The 3dπ level of AlN¹⁹⁺ at R = 1 bohr

An electron in ℝ³ has H = −½Δ − 13/r_A − 7/r_B in atomic units, with A and B fixed 1 apart. In ξ = r_A+r_B and η = r_B−r_A, 3dπ has axial angular momentum m = 1, no node in ξ and one node in η. We enclose the 3dπ eigenvalue E.

Bounds are rounded outwards (lower ones down, upper ones up). Gaps and percentages come from the printed numbers, unless stated otherwise.

At R = 0 the level is the 3d state of charge 20, at −200/9. 2pπ and 3dπ never cross, so at large R they end at −169/8 (n = 2 on A) and −169/18 (n = 3 on A), 3dπ with parabolic numbers n₁ = 0, n₂ = 1.

With E = −2p², 2r_Ar_B(H−E) splits into
X = −∂(ξ²−1)∂ + 1/(ξ²−1) + p²(ξ²−1) − 20ξ on ξ > 1 and Y = −∂(1−η²)∂ + 1/(1−η²) + p²(1−η²) − 6η on |η| < 1.
Let α be X's lowest eigenvalue, and β Y's second. Both grow with p, and they cancel at the p of 3dπ. So any p and λ with α ≥ λ ≥ −β prove E ≥ −2p², and the reverse inequalities prove the reverse.

For a lower bound take p = 3.11 and λ = −12.5, and put ν = 20/2p = 1000/311 and x = 6.22(ξ−1). Expand in Laguerre functions, f = √x e^(−x/2) Σ cₖLₖ⁽¹⁾(x), whose squared norms go as the binomials C(k+1,1). X is the diagonal 12.44(k+1) − ν(ν−1) − 20, plus D†D with D = x d/dx + x/2 − 689/311, minus 3.11/(x+12.44). D†D is a sum of squares that link neighbouring k. The last term is −1/4 plus more squares, since f²x/(x+12.44) is the minimum of (f−d)² + xd²/12.44 over a second series d with coefficients dₖ. Dropping the squares that reach k ≥ 2 can only lower X + 12.5. It leaves a diagonal tail ≥ 22.4 and this form, exact in the proof and rounded here:
−2.434c₀² + 20.01c₁² + (1.715c₀ + 2c₁)² + 0.25(c₀ − d₀)² + 0.5(c₁ − d₁)² + 0.04019(d₀ − d₁)².
Gaussian elimination, here and below on the exact form, gives the pivots 0.290 (d₀), 0.544 (c₀), 0.532 (d₁), 2.72 (c₁). Each negative one counts an eigenvalue under λ, and with no negative pivot, α ≥ −12.5.

On series Σ (2l+1)uₗPₗ⁽¹⁾(η) of associated Legendre functions, Y − 12.5 has the form Σ C(l+1,2)[(2l+1)(l²+l−18.5)uₗ² + 6(l+2)(uₗ−uₗ₊₁)² + 9.6721(l+2)(l+3)(uₗ−uₗ₊₂)²/(2l+3)]. Dropping the squares that reach l ≥ 6 leaves a tail ≥ 23.5 and this symmetric 5×5 band matrix:
l | diagonal | to l+1 | to l+2 | pivot
1 | −8.287 | −18 | −23.21 | −8.29
2 | −14.60 | −72 | −82.90 | 24.5
3 | 195.7 | −180 | −193.4 | 242
4 | 757.9 | −360 | – | 212
5 | 2451 | – | – | 807
With one negative pivot, β ≥ 12.5 and E ≥ −2(3.11)² ≥ −19.35.

For an upper bound keep every square, but set the coefficients with k ≥ 2 or l ≥ 6 to zero, which can only raise α and β. At p = 3.07, λ = −12.67 and ν = 1000/307, X + 12.67 gives
−2.653c₀² + 19.25c₁² + (1.757c₀ + 2c₁)² + 2(0.7573c₁)² + 0.25(c₀ − d₀)² + 0.5(c₁ − d₁)² + 0.04072(d₀ − d₁)² + 0.1221d₁²,
which is about −1.3 at (d₀, c₀, d₁, c₁) = (6, 7, 0, −1), so α < −12.67. Y − 12.67 gives Σ C(l+1,2)[(2l+1)(l²+l−18.67)uₗ² + 6(l+2)(uₗ−uₗ₊₁)² + 9.4249(l+2)(l+3)(uₗ−uₗ₊₂)²/(2l+3)]:
l | diagonal | to l+1 | to l+2 | pivot
1 | −9.390 | −18 | −22.62 | −9.39
2 | −19.27 | −72 | −80.78 | 15.2
3 | 183.0 | −180 | −188.5 | 184
4 | 1100 | −360 | – | 72.5
5 | 3657 | – | – | −3310
With 2 negative pivots, β < 12.67 and E < −18.84.

Keeping N Laguerre and L Legendre terms, and tuning p, gives these bounds on E. The spreads are the distances between the two bounds on α, and on β, at the true p.
N | L | α spread | β spread | lower | upper | gap/(−E) | time
0 | 0 | – | – | −59.4 | none | – | 7 ms
2 | 3 | 0.02 | 3 | −24.0 | −18.4 | 30% | 7 ms
2 | 5 | 0.02 | 0.2 | −19.20 | −18.90 | 1.6% | 7 ms
2 | 7 | 0.02 | 0.001 | −18.945 | −18.917 | 0.15% | 7 ms
3 | 7 | 1×10⁻⁵ | 0.001 | −18.9240 | −18.9224 | 0.0085% | 9 ms
3 | 9 | 1×10⁻⁵ | 2×10⁻⁶ | −18.922528 | −18.922513 | 7.9×10⁻⁵% | 7 ms
4 | 11 | 9×10⁻⁸ | 2×10⁻⁹ | −18.922516644 | −18.922516545 | 5.2×10⁻⁷% | 8 ms
The first row, with no squares, solves 4p + 10/p − 100/p² = 20.25. With long cuts but one whole group of squares omitted, the bound is −34.9 without p²(1−η²) (84% too low), −30.2 without 6(1−η) (60% too low), −21.4 without D†D (13% too low) and −18.969 without the differences of the dₖ (0.25% too low).

Uncertified, the eigenfunctions of X and Y for 3dπ have ⟨ξ⟩ = 1.429, ⟨ξ²⟩ = 2.127, ⟨η⟩ = −0.201 and ⟨η²⟩ = 0.309. So ⟨1/r_A⟩ = 2(1.429 − 0.201)/(2.127 − 0.309) = 1.35, ⟨1/r_B⟩ = 2(1.429 + 0.201)/(2.127 − 0.309) = 1.79. Their unrounded values give ⟨−½Δ⟩ = 11.2 and, by the virial theorem, dE/dR = 7.7.

Going through the components of 3d, cuts that reach a gap of 0.01% before rounding give:
level | ξ, η nodes | p | N | L | E
3dσ | 0, 2 | 3.9 | 3 | 9 | [−29.886, −29.884]
3dπ | 0, 1 | 3.1 | 3 | 7 | [−18.924, −18.922]
3dδ | 0, 0 | 2.8 | 3 | 6 | [−15.631, −15.630]
This proves 3dσ < 3dπ < 3dδ.